Diffusion coefficient of an exclusion process whose hops depend on four neighbours

Each site of an infinite chain is empty (0) or holds a particle (1). Strings of adjacent sites change at these rates:
001001 ⇌ 000101: 1 both ways
001010 ⇌ 000110: 1 both ways
001011 ⇌ 000111: 1 both ways
011000 ⇌ 010100: 1 both ways
011001 ⇌ 010101: 5 both ways
011010 ⇌ 010110: 5 both ways
011011 ⇌ 010111: 1 both ways
101000 ⇌ 100100: 1 both ways
101001 ⇌ 100101: 5 both ways
101010 ⇌ 100110: 5 both ways
101011 ⇌ 100111: 1 both ways
111000 ⇌ 110100: 1 both ways
111001 ⇌ 110101: 1 both ways
111010 ⇌ 110110: 1 both ways
111011 ⇌ 110111: 5 both ways
In equilibrium the sites are independent, and 0, 1 have probabilities 1/3, 2/3. Particles are conserved, so there is no gap: if nothing else is conserved, hydrodynamics predicts that a wave of small wave number k relaxes at the rate Dk². Bound the Green–Kubo coefficient D.

Bounds are rounded outwards (lower ones down, upper ones up). Percentages come from the printed bounds, and the one after “at least” is rounded down.

The density is 2/3, and the particle number's variance per site is χ = 2/9. By the Varadhan–Spohn formula, Dχ is the infimum of ΣPc(d + δG)². The sum is over the forward moves, of probability P, rate c and particle displacement d, and δG is the change in any weighted count G of local patterns. G = 0 gives Dχ ≤ (4/729) + (4/729) + (8/729) + (4/729) + (8/729)(5) + (8/729)(5) + (16/729) + (4/729) + (8/729)(5) + (8/729)(5) + (16/729) + (8/729) + (16/729) + (16/729) + (32/729)(5) = 416/729, so D ≤ 208/81.

Upper bounds. Let N count a pattern, with * for any site. Scaling one count optimally removes b²/A, where b = ΣPc·d·δG and A = ΣPc·δG². For G = N(1*111) − N(111*1), the flux Pc, in units of 1/59049, splits by (d, δG) as (1, −1): 2432, (1, 0): 22720, (1, 1): 7744, (1, 2): 800. The distinct gains from a pattern of up to 5 sites that contains no 0, alone or less its mirror image:
G | b | A | D ≤
N(1*11) | 32/729 | 1504/6561 | 2.531
N(1**11) | 152/6561 | 2840/6561 | 2.563
N(1*111) | 128/2187 | 0.1983 | 2.491
N(1*11) − N(11*1) | 64/729 | 208/729 | 2.447
N(1**11) − N(11**1) | 304/6561 | 0.2328 | 2.527
N(1*111) − N(111*1) | 256/2187 | 0.2265 | 2.296
Together, N(1*111) − N(111*1) and N(1*11) − N(11*1) have A = [[13376,8064], [8064,16848]]/59049 and b = (256/2187, 64/729). The weights −A⁻¹b = (−0.466, −0.0848) remove b·A⁻¹b, and give D ≤ 2.290.

Lower bounds. Take other reversible rates a, of either sign, on the same moves, such that forward minus backward rates in a window equal h(window less its last site) − h(window less its first). Then ΣPa·δG = 0 for every G, and Cauchy–Schwarz gives Dχ ≥ (ΣPad)²/Σ(Pa²/c).
With each rule padded to 6 sites, take a = 2 for 001001→000101, 3 for 001010→000110, 4 for 001011→000111, 3 for 011000→010100, 5 for 011001→010101, 5 for 011010→010110, 6 for 011011→010111, 2 for 101000→100100, 4 for 101001→100101, 5 for 101010→100110, 6 for 101011→100111, 4 for 111000→110100, 6 for 111001→110101, 6 for 111010→110110, 7 for 111011→110111. Then h = 2[**1*1] + 3[**11*] − [**111] − 2[*1**1] − [*1*1*] + [*1*11] + 3[*11**] − [*111*] − 2[1**1*] + 2[1*1**] + [11*1*] − [111**], where brackets test a pattern. So Dχ ≥ (32/27)²/(15616/3645), and D ≥ 90/61.

Optimizing over all patterns, or all such rates, within a window:
sites | independent choices of a | D ≥ | D ≤ | seconds
2 | – | – | 2.568 | <0.01
3 | – | – | 2.568 | <0.01
4 | – | – | 2.447 | <0.01
5 | – | – | 2.288 | 0.01
6 | 3 | 1.476 | 2.034 | 0.04
7 | – | – | 1.985 | 0.2
8 | 8 | 1.605 | 1.958 | 0.7
10 | 27 | 1.711 | – | 1

So 1.711 ≤ D ≤ 1.958, a width of 13% of the upper bound. The uncorrelated estimate G = 0 is too high by at least 31%. With the same rates at other densities (a on 8 sites, G on 7):
density | bound from G = 0 | D ≥ | D ≤
2/11 | 0.9104 | 0.7288 | 0.7710
2/5 | 1.895 | 1.318 | 1.526
6/7 | 3.399 | 2.916 | 3.094
18/19 | 4.262 | 4.170 | 4.200